Cutting a 15-site piece of the square lattice into fragments: lower bounds in the attractive Hubbard model

The sites, with one orbital each, lie on a square grid:

 1   2       3   4
 5   6   7   8
     9      10  11
    12  13  14  15

The 17 nearest-neighbour bonds are 1–2, 3–4, 5–6–7–8, 10–11, 12–13–14–15, 1–5, 2–6, 3–8, 6–9, 8–10, 9–12, 10–14 and 11–15. The Hamiltonian is H = −t Σ hᵢⱼ + U Σ nᵢ↑nᵢ↓, where hᵢⱼ = Σσ (c†ᵢσ cⱼσ + h.c.) hops along a bond. Here t = 1 and U = −4, so energies are in units of t.

We bound E₀, the lowest energy of this finite lattice model with 13 electrons, using interacting pieces of at most six sites.

Bounds are rounded outwards (lower ones down, upper ones up, after a tiny safety margin that can shift even round values). Gaps and percentages come from the printed numbers.

From above, the best determinant found gives −32.416 and a matrix-product state of bond dimension 200 gives E₀ ≤ −34.061, with a hopping energy of −15.1. For a lower bound, put xᵢ = nᵢ − 1 and qᵢ = xᵢ²/2. Since Σxᵢ = −2, the on-site terms equal −4Σqᵢ + 4, and any multiple μ(Σxᵢ + 2) can be subtracted. If H is cut into pieces, E₀ is at least the sum of their lowest eigenvalues, each taken over all electron numbers N and spins S (Anderson's bound).

Start with the bonds. Each term is shared equally among those of the 17 pieces that contain it. Here μ = −1.2, which leaves a constant of 6.4. Like pieces share a row.

piece | how many | N, S | energy ≥
−h₁₂ − 2(q₁ + q₂) + 0.6(x₁ + x₂) | 5 | 2, 0 | −3.2361
−h₂₆ − 2q₂ − q₆ + 0.6x₂ + 0.3x₆ | 4 | 2, 0 | −2.9288
−h₃₄ − 2q₃ − 4q₄ + 0.6x₃ + 1.2x₄ | 1 | 0, 0 | −4.8001
−h₃₈ − 2q₃ − (4/3)q₈ + 0.6x₃ + 0.4x₈ | 5 | 2, 0 | −3.0205
−h₈,₁₀ − (4/3)(q₈ + q₁₀) + 0.4(x₈ + x₁₀) | 2 | 2, 0 | −2.7749

So E₀ ≥ 6.4 − 5×3.2361 − 4×2.9288 − 4.8001 − 5×3.0205 − 2×2.7749 = −46.9481. The pieces' ground states disagree: ⟨q₃⟩ is 0.350 in {3, 8} but 0.500 in {3, 4} (the symmetry-averaged trial state has 0.389). Moving a little of a term to the piece where it contributes the higher energy raises the sum.

The next table tunes the shares, then adds a free-electron piece that spans the whole graph (its minimum is −Σ|one-electron levels|), and then lets overlapping pieces trade terms Sᵢ·Sⱼ, xᵢxⱼ and longer hops that cancel in the sum. Each entry has its own tuned μ. A piece that lies inside a larger one is dropped. A linking piece is a bond that those rings miss, with its neighbours if that makes at most six.

pieces | how many | sites in each | equal | tuned | free piece | trades | gap/hopping energy | seconds
bonds | 17 | 2 | −46.95 | −46.26 | −41.07 | −41.07 | 46% | 1.2
stars (a site and its neighbours) | 14 | 3–5 | −39.32 | −37.35 | −37.30 | −37.10 | 20% | 2.1
connected triples | 25 | 3 | −40.89 | −39.21 | −38.39 | −38.16 | 27% | 4.0
squares with linking pieces | 10 | 4–6 | −38.16 | −36.01 | −36.01 | −35.73 | 11% | 17
connected sets of four | 36 | 4 | −40.50 | −36.49 | −36.49 | −36.17 | 14% | 24
bonds with all their neighbours | 10 | 4–6 | −38.16 | −35.70 | −35.70 | −35.52 | 9.7% | 36

For the bonds with all their neighbours, the three steps remove 60%, 0% and 4% of the equal shares' gap.

Here is a whole certificate on the bonds with all their neighbours, with the shares from the column “tuned” rounded. Here μ = −0.19, which leaves a constant of 4.38. A piece's slack is its mean in the trial state less its bound.

piece | copies | N, S | energy ≥ | slack
−(h₁₂ + h₁₅) − 0.85(h₂₆ + h₅₆) − 0.42h₆₇ − 0.38h₆₉ − 4q₁ − 3.98(q₂ + q₅) − 2.59q₆ − 0.35q₇ − 0.12q₉ + 0.19(x₁ + x₂ + x₅) + 0.09x₆ + 0.02x₇ − 0.01x₉ | 1 | 4, 0 | −10.023 | 0.302
−0.08(h₂₆ + h₅₆) − 0.25h₆₇ − 0.15h₆₉ − 0.11h₇₈ − 0.02(q₂ + q₅) − 0.77q₆ − 1.02q₇ − 0.01q₈ − 0.17q₉ + 0.02x₆ + 0.06x₇ + 0.03x₈ | 1 | 6, 0 | −1.419 | 0.112
−0.07(h₂₆ + h₅₆) − 0.14h₆₇ − 0.29h₆₉ − 0.17h₉,₁₂ − 0.74q₆ − 0.19q₇ − 1.33q₉ − 0.14q₁₂ + 0.01x₆ + 0.04x₉ + 0.02x₁₂ | 1 | tie, 6 to 8 electrons | −1.657 | 0.123
−h₃₄ − 0.79h₃₈ − 0.37h₇₈ − 0.28h₈,₁₀ − 3.85q₃ − 4q₄ − 0.49q₇ − 2.25q₈ + 0.07q₁₀ + 0.2x₃ + 0.19x₄ + 0.01(x₇ + x₈) | 1 | 6, 0 | −6.828 | 0.208
−0.21h₃₈ − 0.19h₆₇ − 0.52h₇₈ − 0.28h₈,₁₀ − 0.15q₃ + 0.05q₆ − 1.95q₇ − 1.88q₈ − 0.2q₁₀ − 0.01x₃ + 0.04x₆ + 0.1x₇ + 0.07x₈ + 0.01x₁₀ | 1 | 6, 0 | −2.826 | 0.201
−0.01q₈ | 1 | 0, 0 or 2, 0 | −0.006 | 0.003
−0.18h₆₉ − 0.38h₉,₁₂ − 0.17h₁₂,₁₃ + 0.05q₆ − 1.65q₉ − 1.13q₁₂ − 0.26q₁₃ + 0.03(x₆ + x₁₃) + 0.06x₉ + 0.05x₁₂ | 1 | 4, 0 | −1.988 | 0.119
−0.44h₈,₁₀ − (h₁₀,₁₁ + h₁₀,₁₄ + h₁₁,₁₅ + h₁₄,₁₅) − 0.52h₁₃,₁₄ + 0.15q₈ − 3.87q₁₀ − 4(q₁₁ + q₁₅) − 0.02q₁₃ − 4.04q₁₄ + 0.08x₈ + 0.18x₁₀ + 0.19(x₁₁ + x₁₅) + 0.06x₁₃ + 0.09x₁₄ | 1 | 5, 1/2 | −10.583 | 0.320
−0.45h₉,₁₂ − 0.83h₁₂,₁₃ − 0.47h₁₃,₁₄ − 0.73q₉ − 2.73q₁₂ − 3.7q₁₃ + 0.05q₁₄ + 0.1(x₉ + x₁₃ + x₁₄) + 0.12x₁₂ | 1 | 4, 0 | −4.741 | 0.266
−0.01h₁₃,₁₄ − 0.02q₁₃ − 0.01q₁₄ | 1 | 2, 0 | −0.029 | 0.006

So E₀ ≥ 4.38 − 10.023 − 1.419 − 1.657 − 6.828 − 2.826 − 0.006 − 1.988 − 10.583 − 4.741 − 0.029 = −35.720. The slacks add up to 1.660, which is this certificate's gap up to rounding, and 19% of that lies in the piece on {8, 10, 11, 13, 14, 15}. The best entry in the table of all the cuts gives −35.52 ≤ E₀ ≤ −34.061.